Quenched free energy of a disordered hard-core gas on a ladder

No two neighbouring sites of an infinite two-leg ladder may both be occupied. A step adds a rung, with weight u for a particle on the first leg, v for one on the second, or w if it is empty. Steps are independently of type A with (u, w) = (2, 1) or B with (u, w) = (4, 6), with probabilities 3/4 and 1/4, and v = 1 throughout. Bound γ = lim ⟨ln Z⟩/N = −βf per step.

Bounds are rounded outwards (lower ones down, upper ones up), as are the least and greatest ratios below. Gaps come from the printed numbers.

The state is the last rung, 00, 10 or 01. From the old state (row) to the new (column), the transfer matrices are A = [1 2 1; 1 0 1; 1 2 0] and B = [6 4 1; 6 0 1; 6 4 0].

By Jensen, averaging Z itself bounds γ from above: (3/4)A + (1/4)B = [9 10 4; 9 0 4; 9 10 0]/4 has the characteristic polynomial 8λ³ − 18λ² − 83λ − 45 and top eigenvalue 4.7077, so γ ≤ 1.5492. Multiplying each type's matrix by some c > 0 only adds ⟨ln c⟩ to γ, but can improve this annealed bound (Morita). Annealing shifts the types' frequencies to 0.475 and 0.525, and c = (7, 2) counters that. It gives [33 50 23; 33 0 23; 33 50 0]/4, with eigenvalue 20.5070, and subtracting (3/4) ln 7 + (1/4) ln 2 leaves γ ≤ 1.3881. Such weights on runs of 2, 3 and 4 steps give 1.3879177, 1.3879157 and 1.3879156. From below, ln Z is convex in the entries' logarithms, so each entry may be replaced by its geometric mean: [1.5651 2.3784 1; 1.5651 0 1; 1.5651 2.3784 0] has eigenvalue 3.8242, and γ ≥ 1.3413.

End the product of matrices with the column e = (4, 3, 4), which doesn't change γ. A step M after the k steps W multiplies Z by a weighted mean of the ratios of WMe's components to We's, whatever came earlier. So the mean logarithms of the least and greatest ratio bound γ.
k = 0: Ae = (14, 8, 10): 5/2 to 7/2; Be = (40, 28, 36): 9 to 10. So (3/4) ln(5/2) + (1/4) ln 9 ≤ γ ≤ (3/4) ln(7/2) + (1/4) ln 10, or 1.236 ≤ γ ≤ 1.516.
k = 1: AAe = (40, 24, 30): 20/7 to 3; ABe = (132, 76, 96): 66/7 to 48/5; BAe = (126, 94, 116): 63/20 to 47/14; BBe = (388, 276, 352): 97/10 to 69/7. So (9/16) ln(20/7) + (3/16) ln(66/7) + (3/16) ln(63/20) + (1/16) ln(97/10) ≤ γ ≤ (9/16) ln 3 + (3/16) ln(48/5) + (3/16) ln(47/14) + (1/16) ln(69/7), or 1.368 ≤ γ ≤ 1.413.
k = 2: AAAe = (118, 70, 88): 35/12 to 59/20; AABe = (380, 228, 284): 142/15 to 19/2; ABAe = (430, 242, 314): 121/38 to 157/48; ABBe = (1292, 740, 940): 185/19 to 235/24; BAAe = (366, 270, 336): 135/47 to 61/21; BABe = (1192, 888, 1096): 444/47 to 596/63; BBAe = (1248, 872, 1132): 218/69 to 312/97; BBBe = (3784, 2680, 3432): 670/69 to 946/97. So 1.380 ≤ γ ≤ 1.393.
k = 3: AAAAe = (346, 206, 258): 129/44 to 103/35; AAABe = (1120, 664, 836): 332/35 to 19/2; AABAe = (1228, 744, 914): 457/142 to 62/19; AABBe = (3712, 2232, 2772): 693/71 to 186/19; ABAAe = (1242, 702, 906): 453/157 to 351/121; ABABe = (4064, 2288, 2968): 9.451 to 104/11; ABBAe = (4124, 2380, 2992): 748/235 to 119/37; ABBBe = (12576, 7216, 9144): 9.727 to 9.752; BAAAe = (1076, 796, 988): 538/183 to 398/135; BAABe = (3476, 2564, 3192): 9.496 to 19/2; BABAe = (3862, 2894, 3548): 887/274 to 3.260; BABBe = (11652, 8692, 10712): 9.773 to 9.789; BBAAe = (3612, 2532, 3276): 819/283 to 633/218; BBABe = (11800, 8248, 10704): 9.455 to 9.459; BBBAe = (12108, 8620, 10976): 3.198 to 431/134; BBBBe = (36856, 26136, 33424): 9.738 to 9.753. The unrounded ratios give 1.3861 ≤ γ ≤ 1.3909.

Gaps are relative to the plain annealed bound's excess over the last row's midpoint, 0.161.
k | sequences | γ ≥ | γ ≤ | gap | time
3 | 16 | 1.3861 | 1.3909 | 3.0% | <0.01 s
4 | 32 | 1.3867 | 1.3889 | 1.4% | <0.01 s
5 | 64 | 1.38748 | 1.38844 | 0.60% | <0.01 s
6 | 128 | 1.38768 | 1.38811 | 0.27% | <0.01 s
7 | 256 | 1.38783 | 1.38802 | 0.12% | <0.01 s
8 | 512 | 1.387870 | 1.387954 | 0.052% | <0.01 s
10 | 2,048 | 1.387906 | 1.387923 | 0.011% | 0.01 s
12 | 8,192 | 1.3879138 | 1.3879170 | 0.0020% | 0.05 s
14 | 32,768 | 1.38791524 | 1.38791586 | 0.00039% | 0.2 s

The periodic chain AABA = [102 148 94; 60 96 54; 77 106 72] grows at 1.3917 per step, above γ. Long pure stretches, with eigenvalues 2.9354 and 9.7427, give 1.3768, below γ.